Free energy of the spin-½ Heisenberg antiferromagnet on the dice lattice with two types of bond at T = 4

The infinite dice lattice has sites A, B and C in each cell (x,y). With a bare letter meaning cell 0, the bonds of type 1 are the translates of A–B, A–B(−1,0), B–C and B–C(−1,0); those of type 2 are the translates of A–B(0,−1) and B–C(0,−1). Each site has Pauli matrices σ = (X, Y, Z), and H is the sum of σᵢ·σⱼ over bonds of type 1 and (1/4) σᵢ·σⱼ over bonds of type 2. Bound f = −T ln tr e^(−H/T) per site.

Bounds are rounded outwards (lower ones down, upper ones up). Gaps and their scale Δ come from the printed numbers, and Δ is rounded up.

Cover the lattice with copies of a tile of N sites. The product of their Gibbs states gives Nf ≤ −T ln tr e^(−H_tile/T) + ⟨cut bonds⟩ (Gibbs–Bogoliubov).

The tile 1 = A, 2 = B, 3 = C has these levels.
total spin 1/2: −4, 0
total spin 3/2: 2
The trace is 2e^(1) + 2 + 4e^(−1/2) ≈ 9.8627, and the cut bonds average zero, so f ≤ −3.0516.

The tile 1 = A(−1,0), 2 = B(−1,0), 3 = C(−1,0), 4 = A, 5 = B, 6 = C, repeated by (2,0) and (0,1), has these levels.
total spin 0: −4 − 2√5, −6 (×2), −4 + 2√5, 2
total spin 1: the characteristic polynomial has the factor E⁴ + 12E³ + 8E² − 144E − 112, and the levels are −9.805, −2 − 2√2, −4.596, −2 (×2), −0.781, −2 + 2√2, 2, 3.182
total spin 2: −2√3, 2 − 2√2, 2, 2√3, 2 + 2√2
total spin 3: 6
With them unrounded, the trace is 3e^(2.45) + e^(2.12) + 2e^(3/2) + 3e^(1.21) + 3e^(1.15) + … ≈ 118.46, so f ≤ −3.1830.

These are the bounds from the tiles found to keep the most squared coupling, with times that leave out that search.
N | bonds kept | f ≤ | time
3 | 2 of 6 | −3.0516 | 0.01 s
6 | 6 of 12 | −3.1830 | <0.01 s
9 | 10 of 18 | −3.2249 | 0.03 s
12 | 14 of 24 | −3.2445 | 1 s

Now order the sites by y, then x, then letter. Give each a shield, a few earlier sites, and let h be its bonds to earlier sites. By strong subadditivity, f is at least the mean over sites of ⟨h⟩ − T[S(site and shield) − S(shield)]. Each term alone is at least −T ln λmax(R), where R is e^(−h/T) traced over the site.
A has the earlier neighbours B(−1,0), B(0,−1), and R has eigenvalues 2.133, 2.275 (×3). Its shield then grows by C(−1,0), C(0,−1), B(1,−1), C(1,−1).
B has the earlier neighbours A, C(−1,0), C(0,−1), and R has eigenvalues 2.012 (×2), 2.484 (×2), 2.710 (×4). Its shield then grows by B(1,−1), C(1,−1), B(2,−1).
C has the earlier neighbour B, and R = 2.227. Its shield then grows by C(1,−1), B(2,−1), B(1,−1), C(2,−1), C(−1,0).
So −(4/3) ln(2.275 × 2.710 × 2.227) gives f ≥ −3.50. The Markov entropy decomposition instead minimizes that mean over density matrices that agree wherever their images under H's symmetries overlap, with shields grown to k sites. Its gap to the best tiling's f ≤ −3.2445 is given relative to Δ = 0.583, the most that the best lower bound lets f lie below −T ln 2.
k | unknown averages | f ≥ | gap/Δ | time
1 | 10 | −3.4592 | 37% | 0.2 s
2 | 11 | −3.4421 | 34% | 0.2 s
3 | 22 | −3.3886 | 25% | 0.1 s
4 | 63 | −3.3644 | 21% | 0.4 s
5 | 257 | −3.3631 | 20% | 1 s
6 | 946 | −3.3553 | 19% | 13 s

These are some uncertified averages in the density matrices that attain those bounds, with a dash where none of them holds the sites.
average | k = 1 | k = 2 | k = 6
⟨XX⟩ on A, B | −0.328 | −0.329 | −0.292
⟨XX⟩ on A, B(0,−1) | −0.170 | −0.111 | −0.066
⟨ZZ⟩ on B(−1,0), B(0,−1) | 0.266 | 0.196 | 0.030
⟨ZZ⟩ on A, C(−1,0) | 0.333 | 0.326 | 0.112
⟨ZZ⟩ on A, C(0,−1) | 0.254 | 0.140 | 0.030
⟨ZZ⟩ on C(−1,0), C(0,−1) | 0.254 | 0.057 | 0.018
⟨ZZ⟩ on B, C(1,−1) | – | −0.127 | −0.016

For comparison, the high-temperature series −T ln 2 − (33/16)T⁻¹ − (43/32)T⁻² + (1089/512)T⁻³ is no bound. It is set beside the bounds on f here.
T | k = 5 ≥ | tiles ≤ | series
16 | −11.225 | −11.203 | −11.224
8 | −5.824 | −5.777 | −5.820
4 | −3.364 | −3.244 | −3.339
2 | −2.583 | −2.247 | −2.488
1 | −2.567 | −1.946 | −1.972